CH₃ torsion in difluoro(methyl)germane: the A–E splitting

The CH₃ group of difluoro(methyl)germane (SMILES [CH3][GeH]([F])[F]) turns about its C–Ge bond. In cm⁻¹, on 2π-periodic functions,

H = −5.38 d²/dφ² + V, V = 259(1 − cos 3φ)/2.

V was fitted to MP2/def2-TZVPP energies along a relaxed scan, and F = 5.38 comes from the reduced moment of inertia; the rounded numbers define H.

H mixes the waves exp(imφ) only within a class of m modulo 3. Let E_A and E_E be the lowest levels for m ≡ 0 and m ≡ 1, and bound δ = E_E − E_A. All claims are about this model, not about experiment.

Bounds, including derived ones, are rounded outwards (lower ones down, upper ones up). Widths, ratios and the difference of two Ritz values come from the printed numbers.

With c = cos 3φ, V = 129.5 − 129.5c ≥ 0. The positive function exp(bc) has local energy Hψ/ψ = V + 48.42(bc − b²(1 − c²)). At b = 1.02 that is 79.12383 − 80.1116c + 50.37617c², least at c = 0.795, so by Barta's inequality both levels are at least 47.27.

In plane waves the diagonal is 5.38m² + 129.5, and m is coupled to m ± 3 by −64.75. For E_E keep the 3 waves m = −2, 1, 4, whose diagonal entries are 151.02, 134.88, 215.58. The lowest eigenvector of this block is about (0.553, 0.768, 0.322), and gives E_E ≤ 61.2.

Since V ≥ 0 and E_E ≤ 61.2, on the omitted waves H − E_E is at least the diagonal matrix 5.38m² − 61.2, which is 73.3 at m = −5 and 202.42 at m = 7, and larger beyond. Eliminating them (a Schur complement) therefore takes at most Σₘ H_am H_mb/(5.38m² − 61.2) from the block, as a matrix in a and b. The corners lose 64.75²/73.3 = 57.197 at m = −2 and 64.75²/202.42 = 20.712 at m = 4. With 35.9 subtracted from its diagonal, the lowered block has the positive pivots 57.92, 26.60, 1.3. So E_E ≥ 35.9.

Keeping more waves of least |m| in each class gives:

waves | E_A | E_E | δ | width/final δ | time
1 | ≤ 129.5 | ≤ 134.9 | no bound | – | 1 ms
3 | [46.1, 59.0] | [35.9, 61.2] | [−24, 16] | 570 | 9 ms
5 | [52.65, 52.92] | [52.62, 53.17] | [−0.30, 0.52] | 12 | 20 ms
7 | [52.7197, 52.7221] | [52.7892, 52.7957] | [0.0671, 0.0760] | 0.13 | 30 ms
9 | [52.7201387, 52.7201472] | [52.790390, 52.790421] | [0.070242, 0.070283] | 0.00058 | 50 ms
11 | [52.72013959, 52.72013962] | [52.79039377, 52.79039385] | [0.07025415, 0.07025426] | 1.6×10⁻⁶ | 70 ms

With 1 wave the omitted floor, 48.42 at |m| = 3, is not above the rounded upper bound 129.5, so E_A has no Schur bound. Barta's bound misses E_A by 5.5, or 78 times δ, and the Schur bound overtakes it with 5 waves. The two levels' brackets separate with 7 waves. The difference of two Ritz values is no bound: with 5 waves it is 0.25. For difluoro(methyl)germane the splitting is 2.1061 to 2.1062 GHz, 0.0131 of the free rotor's value 5.38 cm⁻¹.

Changing one thing at a time:

change | waves | E_A | δ | lower end/0.07025415
CD₃ (F = 2.78) | 13 | [38.615, 38.616] | [0.001653, 0.001654] | 0.0235
CT₃ (F = 1.92) | 15 | [32.330, 32.331] | [0.0001116, 0.0001117] | 0.00159
coefficient 259 lowered to 220 | 11 | [48.272, 48.273] | [0.1268, 0.1269] | 1.80
coefficient 259 raised to 300 | 11 | [57.027, 57.028] | [0.03909, 0.03910] | 0.556

Here H is Mathieu's operator with q = 259/48.42 ≈ 5.34903. The deep-well formula 290.52·√(2/π)·q^(3/4)·exp(−4√q) gives 0.07827, which is 1.11 times the certified 0.07025415.

Gaps and ratios use the printed bounds unless stated. Intermediate decimals and uncertified values are each rounded from full precision. The final splitting is the row with 11 waves.